Diffusion coefficient of a lattice gas whose particles have two internal states

Each site of an infinite chain is empty (0) or holds one particle, in state X or Y. Strings of adjacent sites change at these rates:
X0 ⇌ 0X: 1 both ways
X ⇌ Y: 1/2 forward, 1/3 back
XX ⇌ YY: 1 forward, 4/9 back
In equilibrium the sites are independent, and 0, X, Y have probabilities 2/7, 2/7, 3/7. Particles are conserved, so there is no gap: if nothing else is conserved, hydrodynamics predicts that a wave of small wave number k relaxes at the rate Dk². Bound the Green–Kubo coefficient D.

Bounds are rounded outwards (lower ones down, upper ones up). Percentages come from the printed bounds, and the one after “at least” is rounded down.

The density is 5/7, and the particle number's variance per site is χ = 10/49. By the Varadhan–Spohn formula, Dχ is the infimum of ΣPc(d + δG)². The sum is over the forward moves, of probability P, rate c and particle displacement d, and δG is the change in any weighted count G of local patterns. G = 0 gives Dχ ≤ (4/49) = 4/49, so D ≤ 2/5.

Upper bounds. Let N count a pattern, with * for any site. Scaling one count optimally removes b²/A, where b = ΣPc·d·δG and A = ΣPc·δG². For G = N(XY) − N(YX), the flux Pc splits by (d, δG), apart from (0, 0), as (0, −1): 110/2401, (0, 1): 110/2401, (1, 0): 64/2401, (1, 1): 96/2401, (1, 2): 36/2401. The distinct gains from a pattern of up to 3 sites that contains no 0, alone or less its mirror image:
G | b | A | D ≤
N(XY) | 12/343 | 337/2401 | 0.3573
N(XXY) | 24/2401 | 0.08809 | 0.3945
N(XYY) | 36/2401 | 0.09087 | 0.3879
N(XY) − N(YX) | 24/343 | 460/2401 | 0.2748
N(XXY) − N(YXX) | 48/2401 | 0.09180 | 0.3787
N(XYY) − N(YYX) | 72/2401 | 0.1206 | 0.3635

Lower bounds. Take other reversible rates a, of either sign, on the same moves, such that forward minus backward rates in a window equal h(window less its last site) − h(window less its first). Then ΣPa·δG = 0 for every G, and Cauchy–Schwarz gives Dχ ≥ (ΣPad)²/Σ(Pa²/c).
With each rule padded to 2 sites (an odd extra site goes on the right), take a = 2 for X0→0X, 3 for XX→YX, 2 for XY→YY, −3 for XX→YY, and otherwise 0. Then h = 2[X], where brackets test a pattern. So Dχ ≥ (8/49)²/(172/49), and D ≥ 8/215.
With each rule padded to 3 sites (an odd extra site goes on the right), take a = 5 for X00→0X0, 5 for X0X→0XX, 5 for X0Y→0XY, 3 for 0XX→0YX, 3 for 0XY→0YY, −3 for XX0→XY0, −3 for YX0→YY0, and otherwise 0. Then h = 5[X*] − 3[XX] − 3[XY] + 2[YX] + 2[YY]. So Dχ ≥ (20/49)²/(1420/343), and D ≥ 14/71.

Optimizing over all patterns, or all such rates, within a window:
sites | independent choices of a | D ≥ | D ≤ | seconds
2 | 1 | 0.03720 | 0.2748 | <0.01
3 | 3 | 0.1971 | 0.2678 | 0.01
4 | 10 | 0.2436 | 0.2668 | 0.1
5 | 28 | 0.2622 | 0.2666 | 0.8
6 | 87 | 0.2648 | – | 0.9

So 0.2648 ≤ D ≤ 0.2666, a width of 0.68% of the upper bound. The uncorrelated estimate G = 0 is too high by at least 50%. With the same rates at other densities (a on 5 sites, G on 4):
density | bound from G = 0 | D ≥ | D ≤
5/23 | 0.4000 | 0.3360 | 0.3409
5/11 | 0.4000 | 0.2925 | 0.2983
15/17 | 0.4000 | 0.2486 | 0.2515
45/47 | 0.4000 | 0.2435 | 0.2455